Ising dimerized zigzag chain, with J₁, J₂, J₃, J₄, J₅, J₆ and h

Each cell of an infinite dimerized zigzag chain has spins a and b, each ±1. A prime marks a spin of the previous cell, and a double prime one of the cell before that. The energy is the sum over cells of w = J₁ab + J₂ab′ + J₃(aa′ + bb′) + J₄ba′ + J₅ab″ + J₆(aa″ + bb″) − h(a + b). Bound the least energy per cell, E₀, over all sequences, for (J₁, J₂, J₃, J₄, J₅, J₆, h) = (−3, 6, −5, 2, 2, 4, 9), (3, 3, −2, 3, 1, 2, 8) and (2, 4, 3, 3, −2, 1, 11).

Write a cell (a, b) as U = ++, X = +−, Y = −+ or D = −−. A sequence is a walk v → v′ on 16 states, the last two cells, and w(x) is the cost of appending x. For any function u, u(v′) − u(v) telescopes, so E₀ ≥ min [w + u(v′) − u(v)] over all steps. Any cycle's mean cost is an upper bound, and the best u reaches the minimum mean cycle.

For (−3, 6, −5, 2, 2, 4, 9), no step is cheaper than appending U to DX, so E₀ ≥ −3 − 6 + 2 − 2 − 8 − 18 = −35. Let fₖ(v) = min [w + fₖ₋₁(v′)], with f₀ = 0, be the least cost of k steps from v.

v | w(U) | w(X) | w(Y) | w(D) | f₁ | f₂ | f₃ | f₄ | f₅ | f₆
UU | −13 | 9 | −3 | 7 | −13 | −26 | −39 | −56 | −69 | −82
UX | −15 | −13 | 19 | 9 | −15 | −40 | −65 | −78 | −91 | −104
UY | −7 | 23 | −17 | 1 | −17 | −32 | −53 | −66 | −79 | −96
UD | −9 | 1 | 5 | 3 | −9 | −42 | −59 | −72 | −85 | −98
XU | −25 | 13 | −7 | 19 | −25 | −38 | −51 | −64 | −81 | −94
XX | −27 | −9 | 15 | 21 | −27 | −52 | −65 | −78 | −91 | −108
XY | −19 | 27 | −21 | 13 | −21 | −40 | −57 | −70 | −83 | −100
XD | −21 | 5 | 1 | 15 | −21 | −54 | −67 | −80 | −93 | −110
YU | −21 | 1 | 5 | 15 | −21 | −34 | −47 | −64 | −77 | −90
YX | −23 | −21 | 27 | 17 | −23 | −48 | −73 | −86 | −99 | −112
YY | −15 | 15 | −9 | 9 | −15 | −36 | −49 | −62 | −79 | −92
YD | −17 | −7 | 13 | 11 | −17 | −50 | −67 | −80 | −93 | −106
DU | −33 | 5 | 1 | 27 | −33 | −46 | −59 | −72 | −89 | −102
DX | −35 | −17 | 23 | 29 | −35 | −60 | −73 | −86 | −99 | −116
DY | −27 | 19 | −13 | 21 | −27 | −48 | −61 | −74 | −91 | −104
DD | −29 | −3 | 9 | 23 | −29 | −62 | −75 | −88 | −101 | −118

Cutting the walk into free pieces of k steps gives E₀ ≥ min fₖ/k = −35, −31, −25, −22, −101/5, −59/3. Karp's algorithm finds the cycle (UUYYUXX), which gives E₀ ≤ −99/7, leaving gaps of 51%, 41%, 26%, 19%, 15%, 13%. Gaps are relative to the full range of the energy per cell, from the minimum to the maximum mean cycle, 288/7. Take u = min [fₖ + (99/7)k] over k = 0 to 6. Then no excess Δ = w + u(v′) − u(v) + 99/7 is negative:

v | u | Δ(U) | Δ(X) | Δ(Y) | Δ(D)
UU | 0 | 8/7 | 4/7 | 0 | 32/7
UX | −158/7 | 76/7 | 0 | 284/7 | 20
UY | −78/7 | 76/7 | 124/7 | 0 | 12/7
UD | −116/7 | 20/7 | 0 | 108/7 | 0
XU | −76/7 | 0 | 108/7 | 48/7 | 192/7
XX | −166/7 | 0 | 36/7 | 264/7 | 232/7
XY | −106/7 | 20/7 | 180/7 | 0 | 124/7
XD | −180/7 | 0 | 92/7 | 144/7 | 148/7
YU | −52/7 | 4/7 | 0 | 108/7 | 20
YX | −214/7 | 76/7 | 0 | 396/7 | 36
YY | −58/7 | 0 | 48/7 | 36/7 | 48/7
YD | −172/7 | 20/7 | 0 | 220/7 | 16
DU | −132/7 | 0 | 108/7 | 160/7 | 304/7
DX | −222/7 | 0 | 36/7 | 376/7 | 344/7
DY | −142/7 | 0 | 160/7 | 92/7 | 216/7
DD | −236/7 | 0 | 92/7 | 256/7 | 260/7

Δ vanishes along XX → XU → UU → UY → YY → YU → UX → XX, which repeats (UUYYUXX), so E₀ = (6J₃ − J₁ − J₂ − J₄ − J₅ − 2J₆ − 6h)/7 = −99/7. No other cycle ties. A cheapest fault, …(UUYYUXX) UUXX (UUYYUXX)…, pays 4/7 on UU → UX. Now vary J₃ alone. As E₀ is concave, certificates at the crossings and limits (not shown) prove the whole table.

a ground state | E₀ | range
(U) | 2J₃ − 3 | J₃ ≤ −6
(UUYYUXX) | (6J₃ − 69)/7 | −6 ≤ J₃ ≤ −17/4
(UUYDX) | (2J₃ − 59)/5 | −17/4 ≤ J₃ ≤ −3
(UUD) | (−45 − 2J₃)/3 | −3 ≤ J₃ ≤ 21/2
(UD) | −1 − 2J₃ | J₃ ≥ 21/2

For (3, 3, −2, 3, 1, 2, 8), no step is cheaper than appending U to DD, so E₀ ≥ 3 − 3 + 4 − 3 − 1 − 4 − 16 = −20.

v | w(U) | w(X) | w(Y) | w(D) | f₁ | f₂ | f₃ | f₄ | f₅ | f₆
UU | −6 | −2 | −4 | 12 | −6 | −18 | −30 | −40 | −50 | −62
UX | −8 | −12 | 6 | 14 | −12 | −26 | −38 | −48 | −58 | −68
UY | −8 | 8 | −14 | 14 | −14 | −26 | −36 | −46 | −58 | −70
UD | −10 | −2 | −4 | 16 | −10 | −26 | −32 | −44 | −56 | −66
XU | −12 | 0 | −6 | 18 | −12 | −20 | −32 | −42 | −52 | −64
XX | −14 | −10 | 4 | 20 | −14 | −26 | −36 | −46 | −56 | −66
XY | −14 | 10 | −16 | 20 | −16 | −28 | −38 | −48 | −60 | −72
XD | −16 | 0 | −6 | 22 | −16 | −32 | −38 | −50 | −62 | −72
YU | −10 | −6 | 0 | 16 | −10 | −18 | −32 | −44 | −54 | −64
YX | −12 | −16 | 10 | 18 | −16 | −30 | −42 | −52 | −62 | −72
YY | −12 | 4 | −10 | 18 | −12 | −22 | −32 | −44 | −56 | −66
YD | −14 | −6 | 0 | 20 | −14 | −30 | −36 | −48 | −60 | −70
DU | −16 | −4 | −2 | 22 | −16 | −22 | −34 | −46 | −56 | −66
DX | −18 | −14 | 8 | 24 | −18 | −30 | −40 | −50 | −60 | −70
DY | −18 | 6 | −12 | 24 | −18 | −28 | −36 | −50 | −62 | −72
DD | −20 | −4 | −2 | 26 | −20 | −36 | −42 | −54 | −66 | −76

So E₀ ≥ min fₖ/k = −20, −18, −14, −27/2, −66/5, −38/3. Karp's algorithm finds the cycle (UXXUYY), which gives E₀ ≤ −32/3, leaving gaps of 25%, 20%, 9.1%, 7.7%, 6.9%, 5.5%. Gaps are relative to the full range, 110/3. Take u = min [fₖ + (32/3)k] over k = 0 to 6. Then no excess Δ = w + u(v′) − u(v) + 32/3 is negative:

v | u | Δ(U) | Δ(X) | Δ(Y) | Δ(D)
UU | 0 | 14/3 | 8/3 | 2/3 | 18
UX | −6 | 22/3 | 0 | 44/3 | 20
UY | −6 | 22/3 | 44/3 | 0 | 22
UD | −14/3 | 0 | 14/3 | 8/3 | 50/3
XU | −4/3 | 0 | 6 | 0 | 76/3
XX | −14/3 | 0 | 2/3 | 34/3 | 74/3
XY | −8 | 10/3 | 56/3 | 0 | 30
XD | −32/3 | 0 | 38/3 | 20/3 | 86/3
YU | −4/3 | 2 | 0 | 6 | 70/3
YX | −10 | 22/3 | 0 | 68/3 | 28
YY | −8/3 | 0 | 22/3 | 2/3 | 68/3
YD | −26/3 | 0 | 14/3 | 32/3 | 74/3
DU | −16/3 | 0 | 6 | 8 | 100/3
DX | −26/3 | 0 | 2/3 | 58/3 | 98/3
DY | −26/3 | 0 | 46/3 | 14/3 | 104/3
DD | −44/3 | 0 | 38/3 | 44/3 | 110/3

Δ vanishes along YY → YU → UX → XX → XU → UY → YY, which repeats (UXXUYY), so E₀ = (2J₃ + J₅ − J₁ − J₂ − J₄ − 2J₆ − 2h)/3 = −32/3. No other cycle ties. A cheapest fault, …(UXXUYY) Y (UXXUYY)…, pays 2/3 on YY → YY. Now vary J₄ alone.

a ground state | E₀ | range
(U) | J₄ − 9 | J₄ ≤ −2
(UUYYXX) | (J₄ − 31)/3 | −2 ≤ J₄ ≤ 2/5
(UUYYUXX) | (−71 − J₄)/7 | 2/5 ≤ J₄ ≤ 5/2
(UXXUYY) | (−29 − J₄)/3 | 5/2 ≤ J₄ ≤ 4
(X) | −7 − J₄ | J₄ ≥ 4

For (2, 4, 3, 3, −2, 1, 11), no step is cheaper than appending U to YD, so E₀ ≥ 2 − 4 − 6 − 3 − 2 − 22 = −35.

v | w(U) | w(X) | w(Y) | w(D) | f₁ | f₂ | f₃ | f₄
UU | −7 | −3 | −1 | 11 | −7 | −24 | −31 | −50
UX | −21 | −5 | 1 | 25 | −21 | −28 | −47 | −56
UY | −19 | −3 | −1 | 23 | −19 | −28 | −45 | −52
UD | −33 | −5 | 1 | 37 | −33 | −40 | −57 | −66
XU | −5 | 3 | −7 | 9 | −7 | −26 | −35 | −52
XX | −19 | 1 | −5 | 23 | −19 | −26 | −45 | −54
XY | −17 | 3 | −7 | 21 | −17 | −28 | −43 | −54
XD | −31 | 1 | −5 | 35 | −31 | −38 | −55 | −64
YU | −9 | −5 | 1 | 13 | −9 | −26 | −33 | −52
YX | −23 | −7 | 3 | 27 | −23 | −30 | −49 | −58
YY | −21 | −5 | 1 | 25 | −21 | −30 | −47 | −54
YD | −35 | −7 | 3 | 39 | −35 | −42 | −59 | −68
DU | −7 | 1 | −5 | 11 | −7 | −24 | −33 | −50
DX | −21 | −1 | −3 | 25 | −21 | −28 | −47 | −56
DY | −19 | 1 | −5 | 23 | −19 | −28 | −45 | −52
DD | −33 | −1 | −3 | 37 | −33 | −40 | −57 | −66

So E₀ ≥ min fₖ/k = −35, −21, −59/3, −17. Karp's algorithm finds the cycle (UXUY), which gives E₀ ≤ −13, leaving gaps of 44%, 16%, 13%, 8.0%. Gaps are relative to the full range, 50. Take u = min [fₖ + 13k] over k = 0 to 4. Then no excess Δ = w + u(v′) − u(v) + 13 is negative:

v | u | Δ(U) | Δ(X) | Δ(Y) | Δ(D)
UU | 0 | 6 | 2 | 6 | 4
UX | −8 | 0 | 10 | 18 | 28
UY | −6 | 0 | 6 | 10 | 20
UD | −20 | 0 | 20 | 28 | 50
XU | 0 | 8 | 8 | 0 | 2
XX | −6 | 0 | 14 | 10 | 24
XY | −4 | 0 | 10 | 2 | 16
XD | −18 | 0 | 24 | 20 | 46
YU | 0 | 4 | 0 | 8 | 6
YX | −10 | 0 | 10 | 22 | 32
YY | −8 | 0 | 6 | 14 | 24
YD | −22 | 0 | 20 | 32 | 54
DU | 0 | 6 | 6 | 2 | 4
DX | −8 | 0 | 14 | 14 | 28
DY | −6 | 0 | 10 | 6 | 20
DD | −20 | 0 | 24 | 24 | 50

Δ vanishes along UY → YU → UX → XU → UY, which repeats (UXUY), so E₀ = J₅ − h = −13. No other cycle ties. A cheapest fault, …(UXUY) UXUDUY (UXUY)…, pays 2 on XU → UD and 2 on DU → UY, or 4 in all. Now vary h ≥ 0 alone.

a ground state | E₀ | range
(UD) | −11 | 0 ≤ h ≤ 9
(UXUY) | −2 − h | 9 ≤ h ≤ 17
(U) | 15 − 2h | h ≥ 17